Classical Heisenberg spins on the triangular bilayer, with J₁, J₁′, J₃ and J₄

The infinite triangular bilayer consists of the integer points (x, y, z) with z = 0 or 1, with metric R² = x² + xy + y² + z². Each site has a classical unit vector S in three dimensions, and H = Σ J Sᵢ·Sⱼ, counting each pair once, with couplings labelled by symmetry class.

class | R² | example | pairs per site
1 | 1 | (0,0,0) to (1,0,0), Δz = 0 | 3
1′ | 1 | (0,0,0) to (0,0,1), Δz = ±1 | 1/2
3 | 3 | (0,0,0) to (1,1,0) | 3
4 | 4 | (0,0,0) to (2,0,0), Δz = 0 | 3

Bound the ground-state energy per site, E₀, for (J₁, J₁′, J₃, J₄) = (6, 1, −3, 2), (8, −3, 3, 2), (−20, 14, −4, 1) and (12, −11, 4, 2).

Decimal bounds are rounded outwards (lower ones down, upper ones up). Gaps come from the printed bounds.

The Luttinger–Tisza method relaxes |S| = 1 on every site to ⟨|S|²⟩ = 1 on average. The energy is then a quadratic form in Fourier modes, so E₀ ≥ min λ(k), where λ is the lowest eigenvalue of Λ = ½ Σ J e^(ik·r), summed over the separations r from one sublattice to another. Here k·r = ux + vy, and the sublattices are those of (0,0,0) and (0,0,1). The nonzero upper entries are
Λ₁₁ = Λ₂₂ = J₁(cos u + cos(u−v) + cos v) + J₃(cos(2u−v) + cos(u+v) + cos(u−2v)) + J₄(cos 2u + cos(2u−2v) + cos 2v)
Λ₁₂ = (1/2)J₁′

Symmetric points of the zone, with some exact eigenvalues, are:
k₁ = (0°, 0°): (6J₁ − J₁′ + 6J₃ + 6J₄)/2, (6J₁ + J₁′ + 6J₃ + 6J₄)/2
k₂ = (180°, 0°): (6J₄ − 2J₁ − J₁′ − 2J₃)/2, (J₁′ + 6J₄ − 2J₁ − 2J₃)/2
k₃ = (−120°, 120°): (6J₃ − 3J₁ − J₁′ − 3J₄)/2, (J₁′ + 6J₃ − 3J₁ − 3J₄)/2

For (6, 1, −3, 2), in terms of each class's mean C = ⟨Sᵢ·Sⱼ⟩, the energy per site is E = 18C₁ + (1/2)C₁′ − 9C₃ + 6C₄ ≥ −67/2. A squared sum of the spins a, b, c, … of a cluster is never negative, and averaging it over the cluster's symmetry images constrains these means. Brackets give the classes of its pairs. Elaborate squares can do better than simple ones, but are listed only where they match the best bound from λ.
On the equilateral triangle a (0,0,0), b (1,0,0), c (0,1,0) [all pairs in class 1], ⟨|a + b + c|²⟩ = 3 + 6C₁, so L₁ = 1 + 2C₁ ≥ 0.
On the equilateral triangle a (0,0,0), b (2,0,0), c (0,2,0) [all pairs in class 4], ⟨|a + b + c|²⟩ = 3 + 6C₄, so L₂ = 1 + 2C₄ ≥ 0. So E + 43/2 = 9L₁ + 3L₂ + (1/2)(1 + C₁′) + 9(1 − C₃) ≥ 0.
In floating point, λ = 29/2, 5/2, −43/2 at the symmetric points. The least found is −43/2, at k₃.
Coplanar spins at azimuth k·r + φ on the site at r (one φ for each sublattice), with k = (120°, −120°), φ = (0°, 180°), all at polar angle 90° (as whenever none is given), have C = (−1/2, −1, 1, −1/2) and E = −43/2. So E₀ = −43/2. Relative to the size of the upper bound, the gaps were 56% (bonds) and 0 (squares). The lower bound used only ⟨|S|²⟩ = 1, so it holds for every mode. The uniform mode has eigenvalue 31/2, so at magnetization M, E ≥ −43/2 + 37M², and a field h ≥ 74, which adds −hM, saturates the spins.

For (8, −3, 3, 2), E = 24C₁ − (3/2)C₁′ + 9C₃ + 6C₄ ≥ −81/2.
On a (0,0,0), b (1,0,0), c (2,0,0), d (0,1,0), e (1,1,0) [ab, ad, bc, bd, be, ce, de in class 1; ae, cd in 3; ac in 4], L₃ = ⟨|a + b + c + d + e|²⟩ = 5 + 14C₁ + 4C₃ + 2C₄ ≥ 0.
On a (1,−1,0), b (0,0,0), c (1,0,0), d (2,0,0), e (0,1,0), f (1,1,0) [ab, ac, bc, be, cd, ce, cf, df, ef in 1; ad, ae, bf, de in 3; af, bd in 4], ⟨|a + b + c + d + e + f|²⟩ = 6 + 18C₁ + 8C₃ + 4C₄, so L₄ = 3 + 9C₁ + 4C₃ + 2C₄ ≥ 0.
On a (0,0,0), b (1,0,0), c (2,0,0), d (0,1,0), e (1,1,0), f (0,2,0) [ab, ad, bc, bd, be, ce, de, df, ef in 1; ae, bf, cd in 3; ac, af, cf in 4], ⟨|a + b + c + d + e + f|²⟩ = 6 + 18C₁ + 6C₃ + 6C₄, so L₅ = 1 + 3C₁ + C₃ + C₄ ≥ 0. So E + 48/5 = (3/10)L₃ + (6/5)L₄ + 3L₅ + (3/2)(1 − C₁′) ≥ 0.
Here λ = 75/2, −13/2, −15/2 at the symmetric points. The least found is −8.5967, at k = (169.9°, 85°). A grid of N steps along each reciprocal period misses at most B(2π/N)²/8, where B sums bounds on Λ's second derivatives in those phases. With B = 100, the grids N = 8, 64, 8192 (refined only where needed, in interval arithmetic) have the least λ = −17/2, −8.5951, −8.5967, and so prove E₀ ≥ −16.3, −8.72, −8.5968.
Coplanar spins with k = (169.9°, 85°), φ = (0°, 0°) have C = (−0.269484, 1, 0.159102, −0.343503) and E ≤ −8.5967. So −8.5968 ≤ E₀ ≤ −8.5967. The gaps were 371% (bonds), 12% (squares) and 0.0012% (Luttinger–Tisza, all from the grid and rounding).

For (−20, 14, −4, 1), E = −60C₁ + 7C₁′ − 12C₃ + 3C₄ ≥ −82.
On (0,0,0), (2,0,0), (0,1,0) [ac in 1; bc in 3; ab in 4], ⟨|a + b − 2c|²⟩ = 6 − 4C₁ − 4C₃ + 2C₄, so L₆ = 3 − 2C₁ − 2C₃ + C₄ ≥ 0. So E + 76 = 3L₆ + 54(1 − C₁) + 7(1 + C₁′) + 6(1 − C₃) ≥ 0.
Here λ = −76, 20, 19/2 at the symmetric points. The least found is −76, at k₁.
Collinear spins with k = (0°, 0°), φ = (0°, 180°) have C = (1, −1, 1, 1) and E = −76. So E₀ = −76. The gaps were 7.9% (bonds) and 0 (squares).

For (12, −11, 4, 2), E = 36C₁ − (11/2)C₁′ + 12C₃ + 6C₄ ≥ −119/2.
On the centred hexagon a (1,0,0), b (2,0,0), c (0,1,0), d (1,1,0), e (2,1,0), f (0,2,0), g (1,2,0) [ab, ac, ad, bd, be, cd, cf, de, df, dg, eg, fg in 1; ae, af, bc, bg, cg, ef in 3; ag, bf, ce in 4], ⟨|a + b + c + 2d + e + f + g|²⟩ = 10 + 36C₁ + 12C₃ + 6C₄, so L₇ = 5 + 18C₁ + 6C₃ + 3C₄ ≥ 0. So E + 31/2 = 2L₇ + (11/2)(1 − C₁′) ≥ 0.
Here λ = 97/2, −31/2, −29/2 at the symmetric points. The least found is −31/2, at k₂.
Collinear spins with k = (180°, 0°), φ = (0°, 0°) have C = (−1/3, 1, −1/3, 1) and E = −31/2. So E₀ = −31/2. The gaps were 284% (bonds) and 0 (squares).